The magnetization curve of the spin-1 Heisenberg distorted diamond chain

Each cell n ∈ ℤ has spins aₙ, bₙ and cₙ of length 1 (ħ = 1), and

H = H₀ − h Sᶻ_total, with H₀ = Σₙ [aₙ·bₙ + cₙ·aₙ₊₁ + 1.5 bₙ·cₙ + 0.75 (aₙ·cₙ + bₙ·aₙ₊₁)].

Bound M, the ground state's Sᶻ per cell, for h ≥ 0.

Bounds on energies, M and h are rounded outwards (lower ones down, upper ones up). Widths come from the printed bounds.

Let e(h) be the ground-state energy per cell. At h = 3, the translates of

K = a₁·b₁ + c₁·a₂ + 1.5 b₁·c₁ + 0.75 a₁·c₁ + 0.75 b₁·a₂ − 1.5 aᶻ₁ − 1.5 aᶻ₂ − 3 bᶻ₁ − 3 cᶻ₁

add up to H. The lowest sectors of K begin at −5.852 for total Sᶻ = 0 (19 states), −6.1772 for 1 (16), −6.145 for 2 (10) and −5.791 for 3 (4). So e(3) ≥ −6.178.

Below, L ≤ e comes in the same way from clusters of up to seven spins, with optimized weights. These are separate certificates, which are not printed, and L(3) = −6.057 improves on the bound from K. A matrix-product state with ⟨H₀⟩ ≤ ε and magnetization m (both rounded safely) gives e ≤ U = ε − hm, rounded up. Reversing all spins shows that M ≥ 0 for h > 0. A ground state at h is a trial state at h′, so (h′ − h)M ≤ U(h) − L(h′), and the best h′ on each side gives the last column. A cluster certificate proves M = 3 for h > 5.251.

h | ε | m | U | L | proved M
0 | −4.1164 | 0 | −4.1164 | −4.149 | within ±0.14
0.5 | −4.1164 | 0 | −4.1164 | −4.184 | 0 to 0.37
1 | −3.8295 | 0.3563 | −4.1858 | −4.297 | 0.03 to 0.73
1.5 | −3.0361 | 1 | −4.5361 | −4.549 | 0.47 to 1.01
2 | −3.0361 | 1 | −5.0361 | −5.0386 | 0.974 to 1.007
2.5 | −3.0361 | 1 | −5.5361 | −5.5395 | 0.995 to 1.042
3 | −3.0361 | 1 | −6.0361 | −6.057 | 0.99 to 1.60
3.5 | 0.216 | 2 | −6.784 | −6.833 | 1.45 to 2.02
4 | 0.216 | 2 | −7.784 | −7.7917 | 1.90 to 2.16
4.5 | 1.7224 | 2.3396 | −8.8058 | −8.86 | 2.02 to 2.58
5 | 3.2625 | 2.6634 | −10.0545 | −10.094 | 2.38 to 2.90
5.5 | 5 | 3 | −11.5 | −11.5 | 3

The trial states stay at m ≈ 0 from h = 0 to 0.5, but with U − L up to 0.0676 there, M is held only loosely. The trial state at h = 0 has, averaged over n, ⟨aₙ·bₙ⟩ = −1.204, ⟨cₙ·aₙ₊₁⟩ = −1.204, ⟨bₙ·cₙ⟩ = −1.128, ⟨aₙ·cₙ⟩ = −0.011 and ⟨bₙ·aₙ₊₁⟩ = −0.011.

The trial energy −3.0361 − h exceeds L(1.5) by at most 0.0129 and L(3) by at most 0.0209, so 1 − 0.0129/(h − 1.5) ≤ M ≤ 1 + 0.0209/(3 − h) in between. For 1.875 ≤ h ≤ 2.625, this keeps M within 0.965 to 1.056, where 1 is 1/3 of saturation. The trial state at h = 1.5 has, averaged over n, ⟨aᶻₙ⟩ = 0.984, ⟨bᶻₙ⟩ = 0.008, ⟨cᶻₙ⟩ = 0.008, ⟨aₙ·bₙ⟩ = −0.146, ⟨cₙ·aₙ₊₁⟩ = −0.146, ⟨bₙ·cₙ⟩ = −1.982, ⟨aₙ·cₙ⟩ = 0.153 and ⟨bₙ·aₙ₊₁⟩ = 0.153.

The trial states stay at m ≈ 2 (2/3 of saturation) from h = 3.5 to 4, but with U − L up to 0.049 there, M is held only loosely. The trial state at h = 3.5 has, averaged over n, ⟨aᶻₙ⟩ = 0.981, ⟨bᶻₙ⟩ = 0.510, ⟨cᶻₙ⟩ = 0.510, ⟨aₙ·bₙ⟩ = 0.355, ⟨cₙ·aₙ₊₁⟩ = 0.355, ⟨bₙ·cₙ⟩ = −0.957, ⟨aₙ·cₙ⟩ = 0.628 and ⟨bₙ·aₙ₊₁⟩ = 0.628.

At h = 2.5, the rows 2 and 3 give (−5.0386 + 5.5361)/0.5 ≤ M ≤ (−5.5361 + 6.057)/0.5. That interval depends on the cluster (a run of sites in the order a₁, b₁, c₁, a₂, …) as follows.

best of up to three clusters of each length, by the sum of both L | L(2) | L(3) | M(2.5) | width, as a part of saturation | time
a₁…a₂ | −5.08 | −6.178 | 0.91 to 1.29 | 13% | 0.06 s
a₁…b₂ | −5.062 | −6.146 | 0.94 to 1.22 | 9.3% | 0.2 s
c₁…b₃ | −5.05 | −6.103 | 0.97 to 1.14 | 5.7% | 0.4 s
first table (up to 7 spins) | −5.0386 | −6.057 | 0.995 to 1.042 | 1.6% | 1 s

The rounded table can't prove an exactly flat plateau, but it limits how wide one can be. A state of magnetization M has ⟨H₀⟩ ≥ L + hM for every row of the first table. To be a ground state it must lie at or below every trial energy, which is possible only between the fields listed here for chosen values of M.

M | ⟨H₀⟩ ≥ | lowest h | highest h
0 | −4.149 | 0 | (−3.8295 + 4.149)/0.3563 ≤ 0.90
1 | −3.0386 | (−3.0386 + 3.8295)/(1 − 0.3563) ≥ 1.22 | (0.216 + 3.0386)/(2 − 1) ≤ 3.26
2 | 0.2083 | (0.2083 + 3.0361)/(2 − 1) ≥ 3.24 | (1.7224 − 0.2083)/(2.3396 − 2) ≤ 4.46